From DQ towards DQG, one inequality at a time: singlet LaCl, (4e, 7o)

The bond length is set to 2.54 Å. H is the Coulomb Hamiltonian of 4 electrons in the 7 natural orbitals of a ¹A₁ CASSCF/def2-SVP (core potential on La) solution, with 12 inner orbitals (6 a₁, 3 b₁, 3 b₂) kept full. This finite model is defined by its integrals in double precision, and its lower bounds say nothing about the continuum.

Orbitals (C2v labels; main atomic weights; outer means beyond the valence shells):
1 (a₁): σ; Cl 3p 67%, Cl 3s 19%
2 (a₁): σ on La; La 6s 78%, La 5d 19%
3 (a₁), 4 (a₂): La 5dδ
5 (b₁), 6 (b₂): outer La pπ
7 (a₁): partly outer σ

The determinant Φ with occupations |2200000⟩ lies at −490.5397 hartree. E is H's lowest singlet eigenvalue, in millihartree (mEh) from there, and −E will be called the correlation energy. Starting from the DQ lower bound, how much does each short violated inequality of type G buy?

Energy bounds are rounded outwards (lower ones down, upper ones up). The gaps and percentages that follow come from the printed numbers.

⟨H⟩ is linear in the one- and two-electron density matrices (the moments), so its minimum under conditions that every state obeys is a lower bound, here certified in interval arithmetic. The minimizing moments are called the optimum. With annihilators a, occupations n = a†a and their total N, ⟨B†B⟩ ≥ 0 for any linear combination B of monomials aa (D), a†a† (Q) or a†a (G). The moments are spin-invariant, and obey the sum rules ⟨X(N − 4)⟩ = ⟨XS_z⟩ = 0 for X = 1 or a†a.

Full CI (61 ¹A₁ functions) gives a state Ψ with the leading weights |2200000⟩ 0.8801, |2020000⟩ 0.0436, |2002000⟩ 0.0429, |2000200⟩ 0.0171, |2000020⟩ 0.0127, |0200002⟩ 0.0031 and occupations 1.993, 1.767, 0.088, 0.086, 0.034, 0.025, 0.007. Ψ proves E ≤ −29.6876 and is numerically exact, so a lower bound's gap to that is its own slack. DQ gives E ≥ −33.49, a gap of 13% of the correlation energy, and DQG gives E ≥ −29.7277 (0.14%, in 0.2 s). Each step below finds a few monomials that expose a violation in the last optimum, imposes the condition on all their combinations (a small block of its matrix), and minimizes again. Progress is given as a share of the way from DQ to DQG. Moments are uncertified, and those of the DQ optimum include the occupations 1.990, 1.777, 0.087, 0.086, 0.029, 0.020, 0.010.

Step 1. The optimum violates G on orbitals 1 [σ] and 2 [σ on La]. For B = a†₁↑a₂↓, B†B = (1−n₁↑)n₂↓ = n₂↓ − n₁↑n₂↓ has the mean 0.003 in Ψ, but −0.005 in that optimum. Then E ≥ −33.31, up by 0.18, and 4.8% of the way.

Step 2. The optimum violates G on orbitals 1 [σ], 2 [σ on La] and 7 [partly outer σ]. Take B₁ = a†₁↑a₇↓ and B₂ = a†₂↑a₂↓.
rounded mean of | Ψ | after step 1
B₁†B₁ = (1−n₁↑)n₇↓ = n₇↓ − n₁↑n₇↓ | 0.004 | 0.005
B₂†B₂ = (1−n₂↑)n₂↓ = n₂↓ − n₂↑n₂↓ | 0.000 | 0.000
B₁†B₂ = a†₇↓a₁↑a†₂↑a₂↓ = −a†₂↑a†₇↓a₂↓a₁↑ | 0.000 | −0.008
In the last column B₂ has a mean square of about zero, which by Cauchy–Schwarz leaves no room for such a cross term. For B = B₁ + B₂, ⟨B†B⟩ = 0.005 + 0.000 − 2×0.008 = −0.011, against 0.004 in Ψ. Then E ≥ −33.24, up by 0.07, and 6.6% of the way.

Step 3. The optimum violates G on orbitals 1 [σ], 2 [σ on La], 3 [La 5dδ] and 7 [partly outer σ]. Take B₁ = a†₃↓a₂↓, B₂ = a†₂↑a₃↑ and B₃ = a†₁↑a₇↑.
rounded mean of | Ψ | after step 2
B₁†B₁ = n₂↓(1−n₃↓) = n₂↓ − n₂↓n₃↓ | 0.883 | 0.886
B₂†B₂ = (1−n₂↑)n₃↑ = n₃↑ − n₂↑n₃↑ | 0.044 | 0.046
B₃†B₃ = (1−n₁↑)n₇↑ = n₇↑ − n₁↑n₇↑ | 0.004 | 0.005
B₁†B₂ = a†₂↓a₃↓a†₂↑a₃↑ = a†₂↑a†₂↓a₃↓a₃↑ | −0.197 | −0.199
B₁†B₃ = a†₂↓a₃↓a†₁↑a₇↑ = −a†₁↑a†₂↓a₇↑a₃↓ | −0.001 | 0.015
B₂†B₃ = a†₃↑a₂↑a†₁↑a₇↑ = −a†₁↑a†₃↑a₇↑a₂↑ | 0.000 | 0.010
For B = B₁ + 4B₂ − 4B₃, the last column gives ⟨B†B⟩ = 0.886 + 16×0.046 + 16×0.005 − 8×0.199 − 8×0.015 − 32×0.010 = −0.330, against 0.083 in Ψ. Then E ≥ −33.23, up by 0.01, and 6.9% of the way.

Step 4. The optimum violates G on orbitals 1 [σ], 2 [σ on La] and 3 [La 5dδ]. Take B₁ = a†₁↑a₂↓ and B₂ = a†₁↑a₃↓.
rounded mean of | Ψ | after step 3
B₁†B₁ = (1−n₁↑)n₂↓ = n₂↓ − n₁↑n₂↓ | 0.0031 | 0.0000
B₂†B₂ = (1−n₁↑)n₃↓ = n₃↓ − n₁↑n₃↓ | 0.0002 | −0.0006
B₁†B₂ = (1 − n₁↑)a†₂↓a₃↓ | 0.0000 | −0.0035
The last column's −0.0006 for B₂ is already impossible, and the cross term makes it worse. For B = B₁ + B₂, ⟨B†B⟩ = 0.0000 − 0.0006 − 2×0.0035 = −0.0076, against 0.0033 in Ψ. Then E ≥ −33.15, up by 0.08, and 9.0% of the way.

Step 5. The optimum violates G on orbitals 1 [σ], 2 [σ on La] and 3 [La 5dδ]. Take B₁ = a†₃↑a₂↓, B₂ = a†₂↑a₃↓ and B₃ = a†₁↑a₂↓.
rounded mean of | Ψ | after step 4
B₁†B₁ = n₂↓(1−n₃↑) = n₂↓ − n₂↓n₃↑ | 0.883 | 0.886
B₂†B₂ = (1−n₂↑)n₃↓ = n₃↓ − n₂↑n₃↓ | 0.044 | 0.045
B₃†B₃ = (1−n₁↑)n₂↓ = n₂↓ − n₁↑n₂↓ | 0.003 | 0.000
B₁†B₂ = a†₂↓a₃↑a†₂↑a₃↓ = −a†₂↑a†₂↓a₃↓a₃↑ | 0.197 | 0.198
B₁†B₃ = −n₂↓a†₁↑a₃↑ | 0.000 | 0.002
B₂†B₃ = a†₃↓a₂↑a†₁↑a₂↓ = −a†₁↑a†₃↓a₂↓a₂↑ | 0.000 | −0.006
For B = B₁ − 4B₂ − 4B₃, the last column gives ⟨B†B⟩ = 0.886 + 16×0.045 + 16×0.000 − 8×0.198 − 8×0.002 − 32×0.006 = −0.186, against 0.059 in Ψ. Then E ≥ −33.14, up by 0.01, and 9.3% of the way.

Step 6. The optimum violates G on orbital 6 [outer La pπ]. For B = a†₆↑a₆↓, B†B = (1−n₆↑)n₆↓ = n₆↓ − n₆↑n₆↓ has the rounded mean 0.000 in Ψ, but −0.002 in that optimum. Then E ≥ −32.70, up by 0.44, and 21% of the way.

Step 7. The optimum violates G on orbital 5 [outer La pπ]. For B = a†₅↑a₅↓, B†B = (1−n₅↑)n₅↓ = n₅↓ − n₅↑n₅↓ has the rounded mean 0.000 in Ψ, but −0.002 in that optimum. Then E ≥ −32.37, up by 0.33, and 30% of the way.

Step 8. The optimum violates G on orbitals 1 [σ], 2 [σ on La] and 4 [La 5dδ]. Take B₁ = a†₁↑a₂↓ and B₂ = a†₄↑a₄↓.
rounded mean of | Ψ | after step 7
B₁†B₁ = (1−n₁↑)n₂↓ = n₂↓ − n₁↑n₂↓ | 0.003 | 0.000
B₂†B₂ = (1−n₄↑)n₄↓ = n₄↓ − n₄↑n₄↓ | 0.000 | −0.001
B₁†B₂ = a†₂↓a₁↑a†₄↑a₄↓ = a†₂↓a†₄↑a₄↓a₁↑ | 0.000 | 0.004
The last column's −0.001 for B₂ is already impossible, and the cross term makes it worse. For B = B₁ − B₂, ⟨B†B⟩ = 0.000 − 0.001 − 2×0.004 = −0.009, against 0.003 in Ψ. Then E ≥ −32.30, up by 0.07, and 32% of the way.

Step 9. The optimum violates G on orbitals 1 [σ], 2 [σ on La], 3 [La 5dδ] and 7 [partly outer σ]. Take B₁ = a†₃↑a₂↑, B₂ = a†₂↓a₃↓ and B₃ = a†₁↑a₇↑.
rounded mean of | Ψ | after step 8
B₁†B₁ = n₂↑(1−n₃↑) = n₂↑ − n₂↑n₃↑ | 0.8832 | 0.8815
B₂†B₂ = (1−n₂↓)n₃↓ = n₃↓ − n₂↓n₃↓ | 0.0437 | 0.0441
B₃†B₃ = (1−n₁↑)n₇↑ = n₇↑ − n₁↑n₇↑ | 0.0035 | 0.0041
B₁†B₂ = a†₂↑a₃↑a†₂↓a₃↓ = a†₂↑a†₂↓a₃↓a₃↑ | −0.1965 | −0.1970
B₁†B₃ = a†₂↑a₃↑a†₁↑a₇↑ = −a†₁↑a†₂↑a₇↑a₃↑ | 0.0006 | 0.0351
B₂†B₃ = a†₃↓a₂↓a†₁↑a₇↑ = −a†₁↑a†₃↓a₇↑a₂↓ | −0.0002 | −0.0015
For B = B₁ + 4B₂ − 3B₃, the last column gives ⟨B†B⟩ = 0.8815 + 16×0.0441 + 9×0.0041 − 8×0.1970 − 6×0.0351 + 24×0.0015 = −0.1266, against 0.0431 in Ψ. Then E ≥ −32.25, up by 0.05, and 33% of the way.

Step 10. The optimum violates G on orbital 1 [σ]. For B = a†₁↑a₁↓, B†B = (1−n₁↑)n₁↓ = n₁↓ − n₁↑n₁↓ has the rounded mean 0.000 in Ψ, but −0.002 in that optimum. Then E ≥ −31.27, up by 0.98, and 59% of the way.

Some later steps, taken in the same way:
step | type | the block's lowest eigenvalue | E ≥ | of the way | gap over −E
15 | G | −0.0015 | −30.39 | 82% | 2.4%
20 | G | −0.0017 | −30.21 | 87% | 1.8%
30 | G | −0.00064 | −30.03 | 92% | 1.2%
40 | G | −0.00023 | −29.99 | 93% | 1.0%

At step 10, withdrawing the block of step 1, 2, 3, 4, 5, 6, 7, 8, 9 or 10 would cost under 0.01, 0.04, 0.01, 0.03, 0.01, 0.51, 0.43, 0.10, 0.04 or 0.98 mEh. After step 40, the whole matrix still has an eigenvalue of −0.0023 in G.